Three qubits, and one mode with transverse coupling

With Pauli matrices X, Y, Z and an untruncated oscillator a, in units of a's quantum,
H = 1.5(Z₁ + Z₂) + 3Z₃ + a†a + (X₁ + X₂ + X₃)(a + a†).
Bound the ground energy E from below, by sums of squares and by constraints on the ground state's moments.

Bounds are rounded outwards (lower ones down, upper ones up). Gaps and percentages come from the printed numbers, unless stated otherwise.

H is real and commutes with Z₁Z₂Z₃(−1)^(a†a) and the relabelling (2 → 1, 1 → 2). A Ritz state with up to 30 quanta gives E ≤ −10.13747, which is S ≈ 4.14 below the uncoupled level at −6.000. Dropping the square A†A with A = X₁ + X₂ + X₃ + a leaves −3 + 1.5(Z₁ + Z₂) + 3Z₃ − 2(X₁X₂ + X₁X₃ + X₂X₃), so E ≥ −11.0461, a gap of 0.22 S.

Any other squares A†A may be dropped too, if what remains acts on the qubits alone. Letting A combine a, a† and qubit operators of the same symmetry gives −10.2059, closing 92% of that gap. Further terms in A, the best pair first, with the runners-up in brackets:
X₁X₂a and X₁X₂a†: −10.1482, 99% closed (in their place, the pair with Z₁Z₂a would reach about −10.1731 and that with Y₁Y₂a −10.1779).
(X₁X₃a + X₂X₃a) and (X₁X₃a† + X₂X₃a†): −10.1454, 99% closed (in their place, the pair with (Y₁Z₂Y₃a + Z₁Y₂Y₃a) would reach about −10.1478 and that with Y₁Y₂Z₃a −10.1481).
Z₃a and Z₃a†: −10.1422, 99% closed (in their place, the pair with X₁X₂Z₃a would reach about −10.1422 and that with (i(X₁Y₃a + X₂Y₃a)) −10.1433).

Pruned and rounded, such a certificate is H = R + Σ Qᵢⱼvᵢ†vⱼ, with Q positive semidefinite and given by its lower triangle:
v = (X₁ + X₂, i(Y₁ + Y₂), X₃, iY₃, X₁Z₂ + Z₁X₂, Y₁Y₂X₃, iY₁Y₂Y₃, a, a†),
Q = [1.09; −0.165, 0.196; 0.724, −0.606, 1.94; −0.254, 0.3, −0.936, 0.465; −0.136, −0.165, 0.453, −0.254, 0.222; −0.066, −0.079, 0.218, −0.122, 0.106, 0.053; −0.001, 0.001, −0.004, 0.002, −0.001, 0, 0.002; 0.986, −0.133, 0.608, −0.205, −0.141, −0.068, −0.001, 0.897; 0.014, −0.133, 0.392, −0.205, 0.141, 0.068, −0.001, 0, 0.103].
Expanding reproduces H's terms with oscillators, here up to adjoints and relabelling:
X₁a: 0.986 + 0.014 = 1
X₃a: 0.608 + 0.392 = 1
a†a: 0.897 + 0.103 = 1
iY₁a: 0.133 − 0.133 = 0
iY₃a: 0.205 − 0.205 = 0
X₁Z₂a: −0.141 + 0.141 = 0
Y₁Y₂X₃a: −0.068 + 0.068 = 0
iY₁Y₂Y₃a: 0.001 − 0.001 = 0
What remains is R = −5.579 + 1.442(Z₁ + Z₂) + 1.128Z₃ − 1.52X₁X₂ − 1.276Y₁Y₂ − 0.66Z₁Z₂ − 1.448(X₁X₃ + X₂X₃) − 0.602(Y₁Y₃ + Y₂Y₃) − 1.118(X₁Z₂X₃ + Z₁X₂X₃) − 0.252Y₁Y₂Z₃ − 0.002(Y₁Z₂Y₃ + Z₁Y₂Y₃), whose lowest eigenvalue gives E ≥ −10.297. This short version closes 82% of the first gap.

Allowing every A that is linear in the oscillator is the same as minimizing ⟨H⟩ over moments of degree 2 with all ⟨A†A⟩ ≥ 0, and gives −10.1392. An eigenstate also has ⟨[H, O]⟩ = 0, which that optimum violates. Of the most violated cases, these four gain most, with shares from unrounded bounds:
[H, X₁X₃a²] = −2(X₁a + X₃a) − 2X₁X₂X₃a − 2X₁X₃a² + 6iX₁Y₃a² + 3iY₁X₃a² has the mean −0.048. Imposed alone, it closes 1.1% of what is left.
[H, X₁a] = −1 − X₁X₂ − X₁X₃ − X₁a + 3iY₁a has the mean 0.0046. Imposed alone, it closes under 1% of what is left.
[H, X₁X₂a²] = −2(X₁a + X₂a) − 2X₁X₂X₃a − 2X₁X₂a² + 3i(X₁Y₂a² + Y₁X₂a²) has the mean −0.035. Imposed alone, it closes under 1% of what is left.
[H, X₁X₂X₃a] = −X₁X₂ − X₁X₃ − X₂X₃ − X₁X₂X₃a + 6iX₁X₂Y₃a + 3i(X₁Y₂X₃a + Y₁X₂X₃a) has the mean −0.0069. Imposed alone, it closes under 1% of what is left.
A ground state has ⟨O†[H, O]⟩ ≥ 0 as well, since O cannot lower its energy. One case limits the fourth moment:
O = a²: ⟨2(X₁a†²a + X₂a†²a + X₃a†²a) + 2a†²a²⟩ ≤ 0.

In the table O runs over the products whose commutator fits the degree, and ⟨Oᵢ†[H, Oⱼ]⟩ is a positive matrix. A row keeps the bound from a subset of its constraints if that came out higher.
constraints | moments | lower bound | gap/S | time
degree 2: squares | 67 | −10.1392 | 4.2e-4 | 20 ms
and [H, O] | 67 | −10.13777 | 7.2e-5 | 30 ms
and O†[H, O] | 67 | −10.13777* | 7.2e-5 | 0.2 s
degree 4: squares alone | 161 | −10.1392 | 4.2e-4 | 0.1 s
and O†[H, O] for O = a² | 161 | −10.1390 | 3.7e-4 | 0.1 s
and [H, O] | 161 | −10.13758 | 2.7e-5 | 0.1 s
and O†[H, O] | 161 | −10.13758* | 2.7e-5 | 2 s
*Proved, but the solver was too inaccurate to tell whether these constraints give more.
Squares of degree 4 alone gain nothing, as their quartic terms cannot cancel. The solver's residuals are bounded with the ground state's ‖aᵏψ‖ ≤ 3ᵏ, which follows from taking those powers for O. Maximizing ⟨H⟩ under the last row's constraints gives E ≤ −10.123 with no trial state.

With ⟨H⟩ held below the Ritz bound, the sixth row encloses these moments of the equal mixture of ground states:
moment | first row's optimum (uncertified) | proved
⟨Z₁⟩ | −0.268 | [−0.2668, −0.2661]
⟨Z₃⟩ | −0.481 | [−0.4808, −0.4802]
⟨X₁a⟩ | −2.699 | [−2.702, −2.699]
⟨X₃a⟩ | −2.463 | [−2.466, −2.462]
⟨a²⟩ | 7.860 | [7.860, 7.870]
⟨a†a⟩ | 7.827 | [7.82, 7.85]